The anatomy of a DQG certificate for quartet VNH with V–N at 2.8 Å, (11e, 11o)

The model geometry, chosen for the quartet, is linear, with these bond lengths in Å: V–N 1.64; N–H 1.03. From there V–N is set to 2.8 Å, the pieces moving rigidly. H is the Coulomb Hamiltonian of 11 electrons in the 11 natural orbitals of a ⁴A₂ CASSCF/def2-SVP solution, with 10 inner orbitals (6 a₁, 2 b₁, 2 b₂) kept full. This finite model is defined by its integrals in double precision, and its lower bounds say nothing about the continuum.

Orbitals (C2v labels; main atomic weights; outer means beyond the valence shells):
1 (a₁): σ(N–H); N 2s 70%, H 1s 26%
2 (b₂): N 2pπ
3 (a₁): σ(V–N, N–H); N 2p 64%, H 1s 15%
4 (b₁): π(V–N); V 3d 53%, N 2p 46%
5 (a₁): V 4sσ
6 (a₁): V 3d
7 (a₂): V 3dδ
8 (b₁): π*(V–N); N 2p 52%, V 3d 46%
9 (a₁): partly outer N pσ
10 (b₂): outer N pπ
11 (a₁): σ*(N–H); H 1s 43%, N 2s 14%, non-valence 30%

The determinant Φ with occupations |22221110000⟩ and unpaired spins up lies at −997.3465 hartree. E is H's lowest quartet eigenvalue, in millihartree (mEh) from there, and −E will be called the correlation energy. Which spin and symmetry blocks of the D, Q and G conditions carry the lower bound, and which squares hold its slack?

Energy bounds are rounded outwards (lower ones down, upper ones up). The gaps and percentages that follow come from the printed numbers, except the channels' shares in Φ and Ψ, which are rounded to add up to 100%.

⟨H⟩ is linear in the one- and two-electron density matrices (the moments), so its minimum under conditions that every state obeys is a lower bound, here certified in interval arithmetic. The minimizing moments are called the optimum. With annihilators a, occupations n = a†a and their total N, ⟨B†B⟩ ≥ 0 for any linear combination B of monomials aa (D), a†a† (Q) or a†a (G). The moments are averaged over the quartet (Φ's and Ψ's below, too), and obey the sum rules ⟨S²⟩ = 15/4 and ⟨X(N − 11)⟩ = 0 for X = 1 or a†a. So the 11 electrons form 16 singlet and 39 triplet pairs, as do the 11 holes. The singlet operators are P(p,q) = (a_p↑a_q↓ + a_q↑a_p↓)/√2, P(p,p) = a_p↑a_p↓ and C(p,q) = (a†_p↑a_q↑ + a†_p↓a_q↓)/√2, and the triplets are represented by R(p,q) = a_p↑a_q↑ and M(p,q) = a†_p↑a_q↓. Each condition thus splits into a singlet and a triplet channel, which are matrices with a row for each operator.

Full CI (20,627 ⁴A₂ functions) gives a state Ψ with the leading weights |22221110000⟩ 0.350, |22211111000⟩ 0.336, |22201112000⟩ 0.270, |21121110110⟩ 0.0027, |21111111110⟩ 0.0027, |12211111001⟩ 0.0025 and occupations 1.981, 1.972, 1.967, 1.083, 1.002, 1.000, 1.000, 0.917, 0.028, 0.027, 0.024. With such a weight, Φ may lie well above the Hartree–Fock determinant, which would make relative gaps look smaller. Another quartet lies only about 33 mEh higher, so an optimum may resemble a mixture of states more than Ψ. Ψ proves E ≤ −339.4 and is numerically exact, so a lower bound's gap to that is its own slack. DQG gives E ≥ −374.7 in 1.5 s, a gap of 35.3 mEh, or 10% of the correlation energy.

The multipliers found write H − L = Σ w B†B, with L the bound and w ≥ 0 in mEh, up to the sum rules and the spin average. So in Φ the squares add up to −L = 374.7 mEh. These are the largest, with the leading terms of each normalized B (all such details are uncertified).
block | terms of B that annihilate Φ | its other terms | w | ⟨B†B⟩ in Φ | product
G singlet A₁ | 0.30 C(4,8) − 0.29 C(2,10) + 0.27 C(3,9) + … | 0.38 C(7,7) + 0.38 C(6,6) + 0.28 C(8,4) − 0.27 C(1,1) + 0.21 C(5,5) + … | 2256 | 0.090 | 203
G singlet A₁ | 0.46 C(1,11) + 0.44 C(1,3) + 0.37 C(3,9) + … | 0.21 C(1,1) − 0.09 C(10,2) + 0.08 C(9,3) − 0.08 C(6,6) − 0.07 C(4,4) + … | 1155 | 0.020 | 23.1
Q singlet A₁ | 0.64 P†(1,1) + 0.47 P†(2,2) + 0.30 P†(3,3) + … | 0.21 P†(8,8) + 0.07 P†(9,9) + 0.06 P†(10,10) + 0.06 P†(11,11) + … | 308 | 0.054 | 16.6
G singlet A₁ | 0.58 C(2,10) + 0.48 C(3,11) + 0.43 C(1,9) + … | 0.20 C(7,7) + 0.19 C(6,6) + 0.13 C(8,4) − 0.12 C(2,2) − 0.10 C(3,3) + … | 469 | 0.035 | 16.4
That is 69% of the sum.

In Ψ they add up to the gap, and the bound would be exact if every B annihilated Ψ. These are the largest there.
block | terms of B that annihilate Φ | its other terms | w | ⟨B†B⟩ in Ψ | product
G singlet A₁ | 0.30 C(4,8) − 0.29 C(2,10) + 0.27 C(3,9) + … | 0.38 C(7,7) + 0.38 C(6,6) + 0.28 C(8,4) − 0.27 C(1,1) + 0.21 C(5,5) + … | 2256 | 0.0027 | 6.09
G singlet A₁ | 0.58 C(2,10) + 0.48 C(3,11) + 0.43 C(1,9) + … | 0.20 C(7,7) + 0.19 C(6,6) + 0.13 C(8,4) − 0.12 C(2,2) − 0.10 C(3,3) + … | 469 | 0.0050 | 2.35
G singlet B₁ | 0.56 C(1,8) − 0.56 C(1,4) − 0.40 C(8,11) + … | 0.09 C(11,4) + 0.07 C(8,1) + 0.02 C(5,4) − 0.02 C(9,4) + … | 244 | 0.0095 | 2.32
G singlet A₁ | 0.46 C(1,11) + 0.44 C(1,3) + 0.37 C(3,9) + … | 0.21 C(1,1) − 0.09 C(10,2) + 0.08 C(9,3) − 0.08 C(6,6) − 0.07 C(4,4) + … | 1155 | 0.0016 | 1.85
That is 36% of the sum.

Each channel's share of those two sums, over all its squares before rounding, and the bound without it:
channel | rows | in Φ | in Ψ | E ≥ without it | factor on the gap
D singlet | 66 | 2% | 5% | −378.7 | ×1.11
D triplet | 55 | < 1% | 9% | −383.6 | ×1.25
Q singlet | 66 | 16% | 10% | −430.7 | ×2.59
Q triplet | 55 | < 1% | < 1% | −374.7 | ×1.00
G singlet | 121 | 77% | 54% | −4915 | ×130
G triplet | 121 | 5% | 22% | −394.9 | ×1.57

Without the G singlet, the optimum violates G, for example on orbitals 4 [π(V–N)] and 8 [π*(V–N)]. Take B₁ = a†₈↓a₄↓ and B₂ = a†₄↑a₈↑.
rounded mean of | Ψ | optimum
B₁†B₁ = n₄↓(1−n₈↓) = n₄↓ − n₄↓n₈↓ | 0.423 | 0.069
B₂†B₂ = (1−n₄↑)n₈↑ = n₈↑ − n₄↑n₈↑ | 0.340 | 0.064
B₁†B₂ = a†₄↓a₈↓a†₄↑a₈↑ = a†₄↑a†₄↓a₈↓a₈↑ | −0.319 | −0.282
In the last column the cross term's size exceeds the Cauchy–Schwarz limit √(0.069×0.064) = 0.066. For B = B₁ + B₂, ⟨B†B⟩ = 0.069 + 0.064 − 2×0.282 = −0.431, against 0.125 in Ψ.

Without the Q singlet, the optimum violates Q, for example on orbital 2 [N 2pπ]. For B = a†₂↑a†₂↓, B†B = (1−n₂↑)(1−n₂↓) = 1 − n₂↑ − n₂↓ + n₂↑n₂↓ has the mean 0.007 in Ψ, but −0.103 in that optimum.

Without the G triplet, the optimum violates G, for example on orbital 4 [π(V–N)]. For B = a†₄↑a₄↓, B†B = (1−n₄↑)n₄↓ = n₄↓ − n₄↑n₄↓ has the mean 0.178 in Ψ, but −0.047 in that optimum.

Without the D triplet, the optimum violates D, for example on orbitals 2 [N 2pπ] and 10 [outer N pπ]. For B = a₁₀↑a₂↑, B†B = n₂↑n₁₀↑ has the mean 0.001 in Ψ, but −0.017 in that optimum.

Without the D singlet, the optimum violates D, for example on orbitals 7 [V 3dδ] and 10 [outer N pπ]. Take B₁ = a₇↓a₇↑ and B₂ = a₁₀↓a₁₀↑.
rounded mean of | Ψ | optimum
B₁†B₁ = n₇↑n₇↓ | 0.000 | 0.009
B₂†B₂ = n₁₀↑n₁₀↓ | 0.006 | 0.001
B₁†B₂ = a†₇↑a†₇↓a₁₀↓a₁₀↑ | 0.000 | −0.021
In the last column the cross term's size exceeds the Cauchy–Schwarz limit √(0.009×0.001) = 0.003. For B = B₁ + B₂, ⟨B†B⟩ = 0.009 + 0.001 − 2×0.021 = −0.032, against 0.006 in Ψ.

Dropping a single symmetry block of G gives these lower bounds, and factors on the gap.
symmetry | rows | singlet | triplet
A₁ | 45 | −4806 (×127) | −393.2 (×1.52)
A₂ | 20 | −375.7 (×1.03) | −374.7 (×1.00)
B₁ | 28 | −378.9 (×1.12) | −374.7 (×1.00)
B₂ | 28 | −383.2 (×1.24) | −376.3 (×1.05)